Extended Bose–Hubbard model on the star lattice at filling 1/2

Each site of the infinite star lattice (the 3.12.12 tiling, whose triangles are joined by link bonds) holds any number of bosons, n = b†b. A site has 2 triangle bonds and 1 link bond.
H = −Σ_triangle K_ij − ¼ Σ_link K_ij + 2 Σ_triangle n_i n_j + ½ Σ_link n_i n_j + Σ u_i, with K_ij = b_i†b_j + h.c. and u = 5n(n − 1).
Bound e, the lowest energy per site at mean density ⟨n⟩ = 1/2.

Bounds and percentage ranges are rounded outwards (lower ends down, upper ends up). Gaps and other percentages come from the printed numbers.

Anderson's bound writes H as a sum of overlapping cluster Hamiltonians h, each at least its lowest level. Single bonds need no chemical potential here. Each h conserves N = Σ n, so small N can be diagonalized (levels at or near the minimum are rounded down, to certified floors). For the tail of large N, h is bounded by a sum of one-site floors, since ±K_ij ≤ n_i + n_j, and n_i n_j ≥ 0.
A triangle bond has h = −K₁₂ + 2n₁n₂ + (4/9)(u₁ + u₂). On |1, 1⟩, |2, 0⟩ (symmetrized) it is [2, −2; −2, 40/9]. For N = 0…2 the lowest levels are 0, −1.0001, 0.878. For whole n the floor is (20/9)n² − (29/9)n ≥ 3n − 4 on each end, so h ≥ 3N − 8, which is at least 1 from N = 3 on.
A link bond has 1/4 times the h of a triangle bond.
So e ≥ −1.0001 + 1/2 × (−0.2501) ≥ −1.126.

For the star of bonds around a site, let h be 0.61u − 0.66n at the centre, plus the mean of 0.37u − 0.54n − K + 2n n_centre over its 2 triangle neighbours, plus 0.02u − 0.07n − 0.125K + 0.25n n_centre for its link neighbour. For N = 0…4 the lowest levels are 0, −1.2073, −1.207, −1.157, −0.955, and none is below −0.577 from there to N = 9. For whole n the floor is 3.05n² − 4.835n ≥ n − 2.785 on the centre, 0.925n² − 1.695n ≥ n − 1.77 on each of 2 tips and 0.1n² − 0.295n ≥ n − 4.17 on one tip, so h ≥ N − 10.495, which is at least −0.495 from N = 10 on. The stars add up to H with u replaced by u − 1.27n, so e ≥ 0.635 − 1.2073 ≥ −0.573.

Trial states bound e from above. The best Gutzwiller product of one-site states that was found has probabilities P(0), P(1), … ≈ 0.513, 0.475, 0.012, <0.001, … with |⟨b⟩| = 0.60. From its unrounded amplitudes, on-site energy 0.124, neighbours' interaction 0.563 and hopping −0.818 give e ≤ −0.131. Products of clusters of 2 sites, holding 1/3 of the triangle bonds and 1/3 of the link bonds, give −0.227. Those of 3 sites, holding all the triangle bonds, give −0.436.

In the table, a cluster's bonds first have equal weights within a class, each with its share of its ends. Then each u, n, K_ij and n_i n_j gets its own weight. The chemical potential is optimized for every entry. Sectors up to the listed N (lower for a row's smaller clusters) are certified one by one, on symmetric states, which hold the lowest level by Perron–Frobenius. A double star is a bond and every bond that touches it. A star's rim is the bonds among its tips. 'With all neighbours' adds every adjacent site, and all bonds among them. A ball of radius 2 has the sites within two steps of one, and their bonds. An asterisk means that the tail's floor is reached, so a higher N could do better. Gaps from the reweighted bounds to −0.436 are relative to T = 0.928, the size of the hopping energy in the cluster product.
clusters | sites | N ≤ | states in the largest sector | e ≥ (equal) | e ≥ (reweighted) | gap | seconds
bonds | 2, 2 | 24 | 13 | −1.126 | −1.126 | 74% | 0.2
triangles + link bonds | 3, 2 | 5 | 5 | −0.596 | −0.583 | 16% | 0.06
stars | 4 | 9 | 125 | −0.577 | −0.572* | 15% | 0.3
stars with their rims | 4 | 12 | 252 | −0.531 | −0.518* | 8.8% | 0.6
double stars | 5, 6 | 18 | 5273 | −0.541 | −0.488 | 5.6% | 3
triangles with all neighbours | 6 | 18 | 5803 | −0.485 | −0.483 | 5.1% | 2
bonds with all neighbours | 5, 6 | 13 | 1428 | −0.497 | −0.484 | 5.2% | 2
balls of radius 2 | 8 | 17 | 103323 | −0.480 | −0.470* | 3.7% | 150

For the balls of radius 2, leaving the weights of n, of u or of the bonds unoptimized gives −0.471, −0.474 or −0.479. With all weights free, also making equivalent sites agree on every P(n) up to n = 4 adds nothing visible. Thus −0.470 ≤ e ≤ −0.436, and the Gutzwiller bound is too high by 32% to 37% of T.

With the hopping scaled by s, using reweighted triangles with all neighbours:
s | e ≥ | Gutzwiller e ≤ | its largest |⟨b⟩|
1/4 | 0.188 | 0.330 | 0.28
1/2 | −0.021 | 0.249 | 0.56
3/4 | −0.246 | 0.067 | 0.58
5/4 | −0.728 | −0.341 | 0.62
3/2 | −0.979 | −0.563 | 0.63
2 | −1.493 (limited by the tail) | −1.033 | 0.66
As e is concave in s, the true hopping energy at s = 1 is at least (−1.493 + 0.436)/1 = −1.057 and at most (−0.436 − 0.188)/0.75 = −0.832.